Bound states of a waveguide junction with four leads

← A · · B → ·
· C D · E · ·
· · F · G · ·
· H I J K L ·
M N · O · P Q
↓ · · · · · ↓

A to Q are unit squares. Each arrow continues its row or column to infinity. With hard walls, bound the eigenvalues λₙ of −∇² below the continuum.

Bounds are rounded outwards (lower ones down, upper ones up). Gaps and binding energies come from the printed numbers.

The leads are 1 wide, so the continuum's edge is π² = 9.869604. Cutting off the leads and separating these pieces, with Neumann conditions on all sides that aren't entirely wall, can only lower any level that lies below the edge:

piece | size | hard on | levels/π²
A | 1×1 | right, top | (1/2)² + (1/2)² = 1/2; too high: (1/2)² + (3/2)² = 5/2
B | 1×1 | left, top | (1/2)² + (1/2)² = 1/2; too high: (1/2)² + (3/2)² = 5/2
CD, MN, PQ | 2×1 | left, right | (1/2)² + 0 = 1/4; too high: 1 + 0 = 1
EG | 1×2 | left, right | too high: 1 + 0 = 1
F | 1×1 | left, right | too high: 1 + 0 = 1
HIJKL | 5×1 | left, right | (1/5)² + 0 = 1/25; (2/5)² + 0 = 4/25; (3/5)² + 0 = 9/25; (4/5)² + 0 = 16/25; too high: 1 + 0 = 1
O | 1×1 | left, right, bottom | too high: 1 + (1/2)² = 5/4

With nine values below 1, at most nine levels lie there. Hard walls around HIJKL give 26/25, too high to show binding.

Cut each lead off. A hard wall at the cut raises the levels. A Robin wall with the coefficient κ = √(t − ε), where t is that lead's threshold, can only lower any level that lies below the energy ε. With ε at the edge, finite elements (Lehmann–Goerisch from below, Ritz from above) bracket the count:

lead kept, in widths | Robin levels ≥ | hard levels ≤ | count | time
0 | 6.794, 7.318, 7.540, 7.663, 8.158, 8.289, 9.553, 9.941 | 6.831, 7.642, 8.645, 8.771, 9.578, 10.42 | 5 to 7 | 1.0 s
1/2 | 6.818, 7.536, 8.056, 8.173, 8.593, 8.915, 9.630, 9.969 | 6.824, 7.584, 8.313, 8.448, 9.020, 9.749, 10.11 | 6 to 7 | 1.1 s
3/2 | 6.820, 7.560, 8.170, 8.293, 8.746, 9.140, 9.676, 9.937 | 6.822, 7.564, 8.190, 8.318, 8.798, 9.279, 9.811, 10.26 | 7 | 1.3 s

Putting ε at each level gives the lower bounds below, and trial tails that decay at the rate κ give the upper ones. Binding is the edge minus the upper bound.

n | κ | lower | upper | binding/edge | gap/binding
1 | 1.745 | 6.82040 | 6.82101 | 30.9% | 0.020%
2 | 1.518 | 7.56151 | 7.56243 | 23.4% | 0.040%
3 | 1.299 | 8.17994 | 8.18011 | 17.1% | 0.010%
4 | 1.25 | 8.30540 | 8.30558 | 15.8% | 0.012%
5 | 1.048 | 8.77066 | 8.77087 | 11.1% | 0.019%
6 | 0.8176 | 9.20063 | 9.20083 | 6.78% | 0.030%
7 | 0.3877 | 9.71901 | 9.71913 | 1.52% | 0.080%

So exactly seven levels lie below the edge. The maps give the trial probabilities in percent (uncertified), with the sign of ψ, or ± where both signs matter.

n = 1, with under 1% in the leads:
 · <1  ·  · <1  ·  ·
 · <1 <1  · <1  ·  ·
 ·  ·  4  ·  4  ·  ·
 ·  5 22 31 22  5  ·
<1  2  ·  4  ·  1 <1

n = 2, with 1% in the leads:
  ·  <1   ·   ·  <1   ·   ·
  ·  −1  −1   ·  <1   ·   ·
  ·   ·  −5   ·  +5   ·   ·
  · −12 −19  ±2 +20 +13   ·
 −3  −7   ·  <1   ·  +8  +3

n = 3, with 7% in the leads:
  · +24   ·   ·  <1   ·   ·
  · +36 +23   ·  <1   ·   ·
  ·   ·  +4   ·  <1   ·   ·
  ·  −2  <1  <1  <1  <1   ·
 −2  −2   ·  <1   ·  <1  <1

n = 4, with 8% in the leads:
  ·  <1   ·   ·  <1   ·   ·
  ·  <1  <1   ·  <1   ·   ·
  ·   ·  <1   ·  <1   ·   ·
  ·  +8  ±1 −10  ±2  +8   ·
+13 +16   ·  −2   · +18 +14

n = 5, with 13% in the leads:
  ·  −2   ·   ·  −1   ·   ·
  ·  −1  <1   ·  −1   ·   ·
  ·   ·  +3   ·  −5   ·   ·
  ·  ±1  +9  ±2  −9  ±1   ·
−15 −11   ·  <1   · +11 +15

n = 6, with 29% in the leads:
  ·  <1   ·   · +45   ·   ·
  ·  <1  <1   · +20   ·   ·
  ·   ·  <1   ·  +2   ·   ·
  ·  <1  +1  −1  −1  <1   ·
 −1  <1   ·  <1   ·  <1  <1

n = 7, with 29% in the leads:
  ·  +3   ·   ·  +1   ·   ·
  ·  <1  −3   ·  <1   ·   ·
  ·   ·  −5   ·  −2   ·   ·
  ·  −4  ±4 +17  −6  −6   ·
 +5  ±1   ·  +6   ·  ±1  +7